How much charge puts FN¹⁵⁺'s 1sσ level at −800/9?

An electron in ℝ³ has H = −½Δ − λ(9/r_A + 7/r_B) in atomic units, with A and B fixed 0.15 apart. 1sσ is the lowest level with axial angular momentum 0. We enclose the coupling λ at which its energy is −800/9.

Bounds are rounded outwards (lower ones down, upper ones up), and the denominator ⟨P·WP⟩ is rounded down. Gaps come from the printed bounds.

Put ξ = (r_A+r_B)/0.15, η = (r_B−r_A)/0.15 and ψ = e^(−ξ)P(ξ,η). Times 2r_Ar_B, the equation becomes LP = λWP, with W = 2.4ξ + 0.3η ≥ 2.1 and
LP = −(ξ²−1)(P_ξξ − 2P_ξ) − 2ξ(P_ξ − P) − (1−η²)(P_ηη − P) + 2ηP_η.
L is symmetric for the weight e^(−2ξ), under which ξ and η are independent, with ⟨ξ⟩ = 3/2, ⟨ξ²⟩ = 5/2, ⟨ξ³⟩ = 19/4, ⟨ξ⁴⟩ = 21/2, ⟨η²⟩ = 1/3, ⟨η⁴⟩ = 1/5, ⟨η⁶⟩ = 1/7 and ⟨η⁸⟩ = 1/9.

λ is the lowest eigenvalue of this problem, and Temple's bound needs a floor ρ under the second. The values of 1/λ are the eigenvalues of the attraction relative to −½Δ + 800/9. For one charge Z they are (3/40)Z times 1 (once), 1/2, 1/3, …, from hydrogen's levels at m = 0. By Weyl's inequality, the sum's second is at most A's second plus B's first. So 1/λ₂ ≤ (27/40)(1/2) + (21/40)(1), and ρ = 80/69 will do. Adding the two top ones already gives λ ≥ 5/6.

L acts as
L(1) = 1 + 2ξ − η²,
L(η) = 3η + 2ξη − η³,
L(ξ) = −2 − ξ + 4ξ² − ξη²,
L(η²) = −2 + 7η² + 2ξη² − η⁴,
so P = 14 + ξ + 3η + 3η² has LP = 6 + 27ξ + 9η + 4ξ² + 6ξη + 7η² + 5ξη² − 3η³ − 3η⁴ and WP = 33.6ξ + 4.2η + 2.4ξ² + 7.5ξη + 0.9η² + 7.2ξη² + 0.9η³.
Then ⟨P·LP⟩/⟨P·WP⟩ ≈ 1032.648/1025.460, the mean, is between 1.007 and 1.00701, so λ ≤ 1.00701. The residual f = LP − 1.01WP is
6 − 6.936ξ + 4.758η + 1.576ξ² − 1.575ξη + 6.091η² − 2.272ξη² − 3.909η³ − 3η⁴.
Averaged over η, f² is about 58.6527 − 118.283ξ + 83.8935ξ² − 24.2494ξ³ + 2.48378ξ⁴, and its exact coefficients give ⟨f²⟩ ≤ 1.86. The variance is at most ⟨f²/W⟩/⟨P·WP⟩, and W ≥ 2.1 puts that under 1.86/(2.1×1025.460) ≤ 0.000864. Temple's bound, mean − variance/(ρ − mean), is λ ≥ 1.007 − 0.000864/(80/69 − 1.00701) ≥ 1.0013.

Goerisch's device recovers what W ≥ 2.1 wastes: for any polynomial w, ⟨f²/W⟩ ≤ 2⟨fw⟩ − ⟨Ww²⟩ + ⟨(f−Ww)²⟩/2.1. From 0.886 at w = 0, the best w of degrees (0,1) in ξ and η gives 0.793 (λ ≥ 1.00192), (1,2) gives 0.718 (λ ≥ 1.00240), (1,4) gives 0.649 (λ ≥ 1.00284), (2,6) gives 0.498 (λ ≥ 1.00381) and (4,8) gives 0.458 (λ ≥ 1.00406).

At w = 0, dropping any term but the 14 from 14 + ξ + 3η + 3η² leaves [0.978, 1.013] without 3η, [0.967, 1.010] without ξ and [0.921, 1.012] without 3η².

Lehmann's method maximizes Temple's bound over all P of given degrees in ξ and η, still with ρ = 80/69. The small w has the same degrees as P, and the large w, which the gap refers to, one more in ξ and two more in η. Each row raises whichever degree turns out to help more.
degrees | λ ≥ (small w) | λ ≥ (large w) | λ ≤ | gap/λ | time
(0,0) | 0.871 | 0.925 | 1.019 | 9.3% | 2 ms
(1,0) | 0.907 | 0.950 | 1.017 | 6.7% | 4 ms
(1,1) | 0.927 | 0.958 | 1.012 | 5.4% | 6 ms
(1,2) | 1.0038 | 1.0049 | 1.0069 | 0.20% | 10 ms
(2,2) | 1.00549 | 1.00599 | 1.00684 | 0.084% | 20 ms
(2,3) | 1.00640 | 1.00655 | 1.00681 | 0.026% | 40 ms
(3,3) | 1.00660 | 1.00667 | 1.00681 | 0.014% | 70 ms
(3,4) | 1.006761 | 1.006776 | 1.006801 | 0.0025% | 0.1 s
(4,4) | 1.0067921 | 1.0067949 | 1.0068002 | 0.00053% | 0.2 s

By scaling, charges 9 and 7 at the distance 0.15λ have the energy (−800/9)/λ². By the virial theorem, distance times energy falls as they part, so FN¹⁵⁺ at 0.15 has 1sσ above (−800/9)/1.006794 ≥ −88.29.